A sum of squares for spinless fermions on a graph of five sites and five bonds

The c are fermion operators, and n = c†c. There are N particles. Enclose the lowest eigenvalue E₀ of
  (a) H = −2n₁n₂ + n₂n₃ + n₂n₄ + n₃n₄ − 2n₄n₅ − (c†₁c₂ + c†₂c₃ + c†₂c₄ + c†₃c₄ + c†₄c₅ + h.c.); N = 3
  (b) H = 2n₁n₂ + 3n₂n₃ + 3n₂n₄ + 3n₃n₄ + 2n₄n₅ − (2c†₁c₂ + 3c†₂c₃ + 3c†₂c₄ + 3c†₃c₄ + 2c†₄c₅ + h.c.); N = 3

Bounds are rounded outwards (lower ones down, upper ones up). Unless stated otherwise, percentages come from the rounded numbers as printed.

(a) The aim is to write the energy as a constant plus squares A†A, whose means cannot be negative. H is unchanged by complex conjugation and the site permutation (1 5)(2 4). Average the ground state over the group that these generate, and write ≃ between operators that then have equal means. Then H ≃ −4c†₁c₂ − 4c†₂c₃ − 2c†₂c₄ − 4n₁n₂ + 2n₂n₃ + n₂n₄. Take
  A₁ = 4c₁ − 9c₂ + 9n₁c₂ − 4n₂c₁
    A₁†A₁ = 16n₁ + 81n₂ − 97n₁n₂ − (36c†₁c₂ + h.c.) ≃ 16n₁ + 81n₂ − 72c†₁c₂ − 97n₁n₂
  A₂ = 12c†₂ + 7c†₃ + 11c†₄ − 2n₂c†₄ − 2n₄c†₂
    A₂†A₂ = 314 − 184n₂ − 49n₃ − 165n₄ + 84n₂n₄ − (84c†₂c₃ + 90c†₂c₄ + 77c†₃c₄ − 14n₂c†₃c₄ − 14n₄c†₂c₃ + h.c.) ≃ 314 − 349n₂ − 49n₃ − 322c†₂c₃ − 180c†₂c₄ + 84n₂n₄ + 56n₂c†₃c₄
  A₃ = 2 − 2c†₃c₂ − 3c†₄c₃ + 7n₃n₄
    A₃†A₃ = 4 + 4n₂ + 9n₃ − 4n₂n₃ + 68n₃n₄ − (4c†₂c₃ + 6c†₃c₄ + 14n₄c†₂c₃ + h.c.) ≃ 4 + 4n₂ + 9n₃ − 20c†₂c₃ + 64n₂n₃ − 28n₂c†₃c₄
  A₄ = c†₁c†₂ (a Q condition, as squares of pairs c†c† are called)
    A₄†A₄ = 1 − n₁ − n₂ + n₁n₂
  (Σn − 3) ≃ −3 + 2n₁ + 2n₂ + n₃, whose mean is 0
Let W = 5A₁†A₁ + A₂†A₂ + 2A₃†A₃ + 126A₄†A₄ + 31(Σn − 3), and compare it with the energy term by term:
operator | coefficient in W | in 90H
c†₁c₂ | 5·(−72) = −360 | −360
c†₂c₃ | −322 + 2·(−20) = −362 | −360
c†₂c₄ | −180 | −180
n₁n₂ | 5·(−97) + 126 = −359 | −360
n₂n₃ | 2·64 = 128 | 180
n₂n₄ | 84 | 90
n₁ | 5·16 + 126·(−1) + 31·2 = 16 | 0
n₂ | 5·81 − 349 + 2·4 + 126·(−1) + 31·2 = 0 | 0
n₃ | −49 + 2·9 + 31 = 0 | 0
n₂c†₃c₄ | 56 + 2·(−28) = 0 | 0
1 | 314 + 2·4 + 126 + 31·(−3) = 355 | 0
So 90H ≃ W − 355 − 16n₁ + 2c†₂c₃ − n₁n₂ + 52n₂n₃ + 6n₂n₄. As ⟨W⟩ ≥ 0 and products of n's have means in [0, 1] and the other terms in [−½, ½], E₀ ≥ (−355 − 16 − 1 − 1)/90 = −373/90 ≥ −4.1445.

For an upper bound, take the state (unnormalized; a ket lists its sites' occupations, and its own creation operators stand in the order of those sites):
  2|11010⟩ + 5|11001⟩ + |10110⟩ + 3|10101⟩ + 5|10011⟩ + |01101⟩ + 2|01011⟩ on sites 1, 2, 3, 4 and 5, with ⟨c†₁c₂⟩ = ⟨c†₄c₅⟩ = 13/69, ⟨c†₂c₃⟩ = ⟨c†₃c₄⟩ = 17/69, ⟨c†₂c₄⟩ = 25/69, ⟨n₁n₂⟩ = ⟨n₄n₅⟩ = 29/69, ⟨n₂n₃⟩ = ⟨n₃n₄⟩ = 1/69, ⟨n₂n₄⟩ = 8/69
This gives −4·(13/69) − 4·(17/69) − 2·(25/69) = −170/69 from the hopping and −4·(29/69) + 2·(1/69) + 8/69 = −106/69 from the interaction. So ⟨H⟩ = −4.

Hence −4.1445 ≤ E₀ ≤ −4, a gap of 5.9% of the energy that the trial state gains by hopping (2.464). Numerically (uncertified) E₀ ≈ −4.0188, so the lower bound has 87% of the slack. Of the unrounded lower bound's slack in the ground state, in shares rounded to add up, the squares in turn hold 7%, 5%, 41%, 2%, and the leftover terms 45%.

(b) Average as before. Then H ≃ −8c†₁c₂ − 12c†₂c₃ − 6c†₂c₄ + 4n₁n₂ + 6n₂n₃ + 3n₂n₄. Take
  A₁ = 2c₁ − 5c₂ + 5n₁c₂ − 2n₂c₁
    A₁†A₁ = 4n₁ + 25n₂ − 29n₁n₂ − (10c†₁c₂ + h.c.) ≃ 4n₁ + 25n₂ − 20c†₁c₂ − 29n₁n₂
  A₂ = 4c†₃ − 3n₂c†₃ − 3n₄c†₃
    A₂†A₂ = 16 − 15n₂ − 16n₃ − 15n₄ + 15n₂n₃ + 18n₂n₄ + 15n₃n₄ − 18n₂n₃n₄ ≃ 16 − 30n₂ − 16n₃ + 30n₂n₃ + 18n₂n₄ − 18n₂n₃n₄
  A₃ = 4 − 4n₃ − 3c†₂c₃ − 3c†₄c₃ (a G condition, as squares of one-body operators are called)
    A₃†A₃ = 16 + 2n₃ − 9n₂n₃ − 9n₃n₄ − (12c†₂c₃ + 12c†₃c₄ + 9n₃c†₂c₄ + h.c.) ≃ 16 + 2n₃ − 48c†₂c₃ − 18n₂n₃ − 18n₃c†₂c₄
  A₄ = c†₂c₄ − n₁n₂
    A₄†A₄ = n₄ + n₁n₂ − n₂n₄ − (n₁c†₂c₄ + h.c.) ≃ n₂ + n₁n₂ − n₂n₄ − 2n₁c†₂c₄
  A₅ = c†₂c†₃ − c†₃c†₄ (a Q condition)
    A₅†A₅ = 2 − n₂ − 2n₃ − n₄ + n₂n₃ + n₃n₄ − (c†₂c₄ − n₃c†₂c₄ + h.c.) ≃ 2 − 2n₂ − 2n₃ − 2c†₂c₄ + 2n₂n₃ + 2n₃c†₂c₄
  A₆ = 17c†₁c†₂ + c†₁c†₄ (a Q condition)
    A₆†A₆ = 290 − 290n₁ − 289n₂ − n₄ + 289n₁n₂ + n₁n₄ − (17c†₂c₄ − 17n₁c†₂c₄ + h.c.) ≃ 290 − 290n₁ − 290n₂ − 34c†₂c₄ + 289n₁n₂ + n₁n₄ + 34n₁c†₂c₄
  (Σn − 3) ≃ −3 + 2n₁ + 2n₂ + n₃, whose mean is 0
Let W = 8A₁†A₁ + 4A₂†A₂ + 5A₃†A₃ + 16A₄†A₄ + 43A₅†A₅ + A₆†A₆ + 140(Σn − 3):
operator | in W | in 20H
c†₁c₂ | 8·(−20) = −160 | −160
c†₂c₃ | 5·(−48) = −240 | −240
c†₂c₄ | 43·(−2) − 34 = −120 | −120
n₁n₂ | 8·(−29) + 16 + 289 = 73 | 80
n₂n₃ | 4·30 + 5·(−18) + 43·2 = 116 | 120
n₂n₄ | 4·18 + 16·(−1) = 56 | 60
n₁ | 8·4 − 290 + 140·2 = 22 | 0
n₂ | 8·25 + 4·(−30) + 16 + 43·(−2) − 290 + 140·2 = 0 | 0
n₃ | 4·(−16) + 5·2 + 43·(−2) + 140 = 0 | 0
n₂n₃n₄ | 4·(−18) = −72 | 0
n₃c†₂c₄ | 5·(−18) + 43·2 = −4 | 0
n₁c†₂c₄ | 16·(−2) + 34 = 2 | 0
n₁n₄ | 1 | 0
1 | 4·16 + 5·16 + 43·2 + 290 + 140·(−3) = 100 | 0
So 20H ≃ W − 100 − 22n₁ + 7n₁n₂ − n₁n₄ + 4n₂n₃ + 4n₂n₄ − 2n₁c†₂c₄ + 4n₃c†₂c₄ + 72n₂n₃n₄. Thus E₀ ≥ (−100 − 22 − 1 − 1 − 2)/20 = −63/10 = −6.3.

For an upper bound, take the state:
  |11010⟩ + 3|11001⟩ + |10110⟩ + 4|10101⟩ + 3|10011⟩ + |01101⟩ + |01011⟩ on sites 1, 2, 3, 4 and 5, with ⟨c†₁c₂⟩ = ⟨c†₄c₅⟩ = 7/38, ⟨c†₂c₃⟩ = ⟨c†₃c₄⟩ = 13/38, ⟨c†₂c₄⟩ = 9/38, ⟨n₁n₂⟩ = ⟨n₄n₅⟩ = 5/19, ⟨n₂n₃⟩ = ⟨n₃n₄⟩ = 1/38, ⟨n₂n₄⟩ = 1/19
This gives −8·(7/38) − 12·(13/38) − 6·(9/38) = −7 from the hopping and 4·(5/19) + 6·(1/38) + 3·(1/19) = 26/19 from the interaction. So ⟨H⟩ = −107/19 ≤ −5.6315.

Hence −6.3 ≤ E₀ ≤ −5.6315, a gap of 9.6% of the energy that the trial state gains by hopping (7). Numerically E₀ ≈ −5.7234, so the lower bound has 86% of the slack. The squares hold 8%, 21%, under 1%, 8%, 0%, under 1%, and the leftover terms 63%.